Pairing of 18 active protons in the orbits above ¹³²Sn: quasi-spin bounds

Above a frozen core, the model keeps five levels (g7/2, d5/2, d3/2, h11/2, s1/2) at ε = 0, 1, 2.4, 2.8, 3 MeV, with room for 4, 3, 2, 6, 1 time-reversed pairs. Of the 18 protons, one in d5/2 and one in h11/2 stay unpaired (seniority 2), and their fixed energy 3.8 is left out. With p_j pairs in level j, and S₊ = Σ S_j₊ creating a pair in any state,
H = 2 p₂ + 4.8 p₃ + 5.6 p₄ + 6 p₅ − G S₊S₋, G = 1 MeV.
Bound the lowest energy E in this sector.

Bounds are rounded outwards (lower ones down, upper ones up), and the terms that go into them to the safe side. Gaps come from the printed numbers, unless stated otherwise.

Blocking leaves Ω = 4, 2, 2, 5, 1 places for 8 pairs. The levels are quasi-spins 2, 1, 1, 5/2, 1/2, with S_j₊S_j₋ = p_j(Ω_j − p_j + 1). The Fermi sea p = (4, 2, 2, 0, 0) gives E ≤ 13.6 − 1·(4·1 + 2·1 + 2·1) = 5.6. The total quasi-spin is ≤ 7, so its Casimir gives S₊S₋ ≤ 8·7 = 56 and E ≥ 13.6 − 1·56 = −42.4. The state φ that attains 56 fills each level to 4/7, and has energy (4/7)·47.6 − 56 ≤ −28.8.

Pair vibrations (RPA). Close the lowest two levels, with six pairs and energy 4. Let b = S_j₋/√Ω_j above and S_j₊/√Ω_j below. Then b†b is at most the number of excitations and [b, b†] ≤ 1, so Bogoliubov's sum of squares for true bosons, if stable, still bounds H from below. Give the bosons the coupling 0.13, and bound the other 0.87 of G by the Casimir. The modes solve
4/z + 2/(z − 2) + 2/(4.8 − z) + 5/(5.6 − z) + 1/(6 − z) = 1/0.13.
At z = 3.89 the left side is at most 1.029 + 1.059 + 2.198 + 2.924 + 0.474 < 1/0.13, so this chemical potential is stable, and the roots below that are ≤ 0.54 and 2.61. Their shifts from the closed levels give the zero-point energy, and the two extra pairs count at the chemical potential, so E ≥ 4 + 2·3.89 − (0.54 − 0) − (2.61 − 2) − 0.87·56 ≥ −38.1.

Schur complement. The state φ draws 8 of 14 places without replacement, so its energy variance is (8·6/13)·[246.88/14 − (47.6/14)²] ≤ 22.43. Orthogonal to φ the quasi-spin is ≤ 6, so S₊S₋ ≤ 7·6 and H ≥ 13.6 − 1·42 = −28.4. The lower root of (−28.8 − E)(−28.4 − E) = 22.43 gives E ≥ −33.35.

Barta. No off-diagonal element of H is positive, so E is at least the least local energy Hψ/ψ of any ψ > 0. With the amplitude Π x_j^p_j on each placement of the 8 pairs, Hψ/ψ = Σ 2ε_j p_j − G[8 + (Σ p_j/x_j)(Σ (Ω_j − p_j) x_j)]. For x = 1, 0.905, 0.735, 0.689, 0.667, the five lowest of the 75 fillings p and the highest are
(4, 2, 2, 0, 0): 13.6 − 1·(8 + 8.932·4.112) ≥ −31.13
(4, 2, 1, 1, 0): 14.4 − 1·(8 + 9.022·4.158) ≥ −31.12
(4, 2, 0, 1, 1): 15.6 − 1·(8 + 9.161·4.226) ≥ −31.12
(4, 2, 1, 0, 1): 14.8 − 1·(8 + 9.07·4.18) ≥ −31.12
(4, 2, 0, 2, 0): 15.2 − 1·(8 + 9.11271·4.204) ≥ −31.11
(1, 2, 2, 3, 0): 30.4 − 1·(8 + 10.2852·5.045) ≥ −29.49
So E ≥ −31.13.

Two-level pieces. Write H as a sum of four pieces, each with one step of the spectrum and a share of G, so that E is at least the sum of their minima. With q pairs above level k, a piece is tridiagonal in q, for two quasi-spins that Perron–Frobenius makes maximal.
k | piece | quasi-spins | q | lowest ≥
1 | 2 q − 0.32 S₊S₋ | 2, 5 | 4 to 8 | −7.135
2 | 2.8 q − 0.5 S₊S₋ | 3, 4 | 2 to 8 | −16.202
3 | 0.8 q − 0.15 S₊S₋ | 4, 3 | 0 to 6 | −5.936
4 | 0.4 q − 0.03 S₊S₋ | 13/2, 1/2 | 0 to 1 | −1.539
Piece 1 has diagonal (−2.24, −1.52, 0.48, 3.76, 8.32) and off-diagonal −0.32·(√120, √180, √168, √96). Shifted by 7.135, its pivots are 4.90, 3.10, 1.68, 0.644, 0.19 > 0.
Piece 2 has diagonal (−4.4, −5.6, −4.8, −2, 2.8, 9.6, 18.4) and off-diagonal −0.5·(√108, √200, √240, √216, √140, √48). Shifted by 16.202, its pivots are 11.8, 8.31, 5.39, 3.07, 1.39, 0.677, 17 > 0.
Piece 4 has diagonal (−1.44, −1.1) and off-diagonal −0.03·(√48). Shifted by 1.539, its pivots are 0.0990, 0.0026 > 0.
Summing all four, E ≥ −30.812.

The projected BCS state (S₁₊ + 0.87 S₂₊ + 0.71 S₃₊ + 0.67 S₄₊ + 0.65 S₅₊)⁸|blocked⟩/8! has a squared norm of about 77.7, the t⁸ coefficient of (1 + t)⁴ (1 + 0.7569 t)² (1 + 0.5041 t)² (1 + 0.4489 t)⁵ (1 + 0.4225 t). It has ⟨p⟩ ≈ 2.78, 1.26, 1.04, 2.45, 0.474 and, from unrounded values, Σ 2ε_j⟨p_j⟩ ≤ 24.0732 and ⟨S₊S₋⟩ ≥ 54.4486, so E ≤ 24.0732 − 1·54.4486 ≤ −30.375. Barta's least and greatest local energies Hψ/ψ for a converged ψ > 0 (75 components, 10 ms) give −30.377 ≤ E ≤ −30.376, with ⟨p⟩ ≈ 2.78, 1.26, 1.04, 2.45, 0.474. That upper bound is a gain of 35.976 MeV on the sea, of which this projected state misses 0.0028%.

The column G = 1 gives the gap from each lower bound above to −30.376, as a share of that gain. The other two use their own gains, and retuned, unrounded bounds.
method | G = 0.25 | G = 1 | G = 4 | time
Casimir | 199% | 33% | 7.4% | <1 ms
bosons | 91% | 21% | 5.0% | 0.1 s
Schur | 159% | 8.3% | 0.069% | <1 ms
Barta | 24% | 2.1% | 0.12% | 20 ms
two-level pieces | 24% | 1.2% | 0.063% | 60 ms